Density-matrix conditions for a C₁₁H₁₁ anion with one pentagon in the Hubbard model

The neutral parent is C₁₁H₁₁, with the SMILES [CH2]C(=C)C1=CC=CC1=C([CH2])[CH2]. Its 11 carbons, numbered in that order, have one π orbital each, and the 11 bonds are 1–2–3, 4–5–…–10, 2–4, 4–8 and 9–11. The Hamiltonian is H = −t Σ hᵢⱼ + U Σ nᵢ↑nᵢ↓, where hᵢⱼ = Σσ (c†ᵢσ cⱼσ + h.c.) hops along a bond. Here t = 1 and U = 3, so energies are in units of t.

We bound E₀, the lowest energy of this finite lattice model with 12 π electrons and any spin, by minimizing ⟨H⟩ under conditions that every two-electron density matrix obeys. The dual solutions are verified in interval arithmetic.

Bounds are rounded outwards (lower ones down, upper ones up). Gaps, gains and their percentages come from the printed numbers.

The Hückel levels are −2.343, −1.675, −1.414, −0.539, −0.471, 0 (twice), 1, 1.414, 1.814 and 2.214, so 12 free electrons leave an open shell, with two in the two orbitals at 0. The best determinant found, which breaks spin symmetry with |n↑ − n↓| up to 0.80, gives E₀ ≤ −4.333 and a Lanczos vector of spin 0 over 213,444 determinants gives E₀ ≤ −5.354, a correlation energy of 1.021.

Averaged over spin rotations and the eight permutations of the atoms that preserve H, the one- and two-electron density matrices have 1046 distinct entries, which fix ⟨H⟩ and are tied by ⟨Σnᵢ⟩ = 12 and ⟨c†c(Σnᵢ − 12)⟩ = 0. Condition D asks for ⟨A†A⟩ ≥ 0 for every combination A of products cc, which gives blocks of 66 singlet and 55 triplet pairs. Alone, it lets all 66 electron pairs take the ground state of two electrons with the one-body terms divided by 11. That energy is at least −0.3820 for a singlet and −0.3653 for a triplet, so E₀ ≥ 66×(−0.3820) = −25.2120. This puts 10.22 electrons in one orbital.

Q does the same for c†c†, and G for c†c less a constant, with 121 charge and 121 spin operators. T1 and T2 ask for ⟨A†A + AA†⟩ ≥ 0 with A made of ccc or of c†cc, in which three-electron terms cancel. Here their terms lie on at most two atoms or on one of the 15 connected triples. Symmetry splits the blocks further.

conditions | largest block | seconds | E₀ ≥ | gap/correlation energy
DQ | 27 | 1.5 | −7.512 | 211%
DG | 43 | 4.4 | −5.931 | 57%
DQG | 43 | 4.9 | −5.726 | 36%
DQG + T1 | 50 | 6.5 | −5.607 | 25%
DQG + T2 terms within a bond | 43 | 5.0 | −5.726 | 36%
DQG + T2 terms on any two atoms | 119 | 8.0 | −5.630 | 27%
DQG + T1 + T2 | 155 | 15 | −5.515 | 16%

The optima found violate the missing conditions by these lowest eigenvalues, for A with a unit vector of coefficients over distinct products of spin orbitals.

optimum | Q (singlet, triplet) | G (charge, spin) | T1 (spin ½, 3/2) | T2 (spin ½, 3/2)
D | −4.6, −4.6 | −15, −51 | −4.1, −3.4 | −29, −28
DQ | imposed | −0.50, −0.44 | −0.12, −0.045 | −0.48, −0.43
DG | −0.12, −0.015 | imposed | −0.072, −0.020 | −0.095, −0.030
DQG | imposed | imposed | −0.018, −0.019 | −0.027, −0.019
DQG + T1 | imposed | imposed | imposed | −0.016, −0.015

A most violated T2 operator at the DQG optimum has 4%, 71% and 25% of its weight on one, two and three atoms. Of the 0.211 that T1 and T2 gain together, T1 alone brings 56% and T2 within bonds 0%. Taking one block out of DQG lowers its unrounded bound by 0.355 for G's spin block, 0.185 for Q's singlets, 0.106 for G's charge block, 0.092 for D's singlets and 0.006 for Q's triplets, and by under 0.001 for D's triplets. Some of the uncertified optimal moments compare with the symmetry-averaged trial state's as follows.

moment | DQ | DQG | all five | trial state
⟨n₁⟩ | 1.051 | 1.053 | 1.043 | 1.027
⟨n₂⟩ | 1.043 | 1.049 | 1.040 | 1.027
⟨n₄⟩ | 1.145 | 1.141 | 1.154 | 1.171
⟨n₅⟩ | 1.140 | 1.137 | 1.148 | 1.166
⟨n₆⟩ | 1.139 | 1.136 | 1.143 | 1.162
⟨n₁↑n₁↓⟩ | 0.081 | 0.106 | 0.103 | 0.095
⟨n₂↑n₂↓⟩ | 0.104 | 0.168 | 0.173 | 0.169
⟨n₄↑n₄↓⟩ | 0.170 | 0.225 | 0.252 | 0.276
⟨n₅↑n₅↓⟩ | 0.166 | 0.215 | 0.236 | 0.259
⟨n₆↑n₆↓⟩ | 0.165 | 0.220 | 0.236 | 0.257
⟨h₁₂⟩ | 1.165 | 1.086 | 1.082 | 1.101
⟨h₂₄⟩ | 0.700 | 0.766 | 0.780 | 0.711
⟨h₄₅⟩ | 1.112 | 1.075 | 1.103 | 1.133
⟨h₄₈⟩ | 0.979 | 0.970 | 0.998 | 1.024
⟨h₅₆⟩ | 1.179 | 1.155 | 1.165 | 1.188
⟨S₁·S₂⟩ | −0.662 | −0.310 | −0.296 | −0.299
⟨S₂·S₄⟩ | −0.218 | −0.122 | −0.115 | −0.081
⟨S₄·S₅⟩ | −0.501 | −0.220 | −0.216 | −0.207
⟨S₄·S₈⟩ | −0.372 | −0.161 | −0.163 | −0.155
natural occupation 5 | 1.895 | 1.770 | 1.778 | 1.811
natural occupation 6 | 1.048 | 1.071 | 1.039 | 1.000
natural occupation 7 | 1.048 | 1.071 | 1.039 | 1.000
natural occupation 8 | 0.105 | 0.225 | 0.244 | 0.205

As U varies, the first three rungs give these lower bounds.

U | best determinant | trial spin | E₀ ≤ | DQ | DG | DQG | last gap/correlation energy
−4 | −28.751 | 0 | −30.023 | −184.928 | −30.589 | −30.484 | 36%
1 | −9.879 | 0 | −10.033 | −10.626 | −10.118 | −10.094 | 40%
2 | −6.992 | 0 | −7.538 | −8.956 | −7.827 | −7.736 | 36%
4 | −2.039 | 0 | −3.427 | −6.195 | −4.354 | −3.990 | 41%
8 | 4.238 | 0 | 2.679 | −1.511 | 0.219 | 1.488 | 76%
16 | 13.246 | 1 | 12.102 | 6.976 | 6.389 | 10.341 | 154%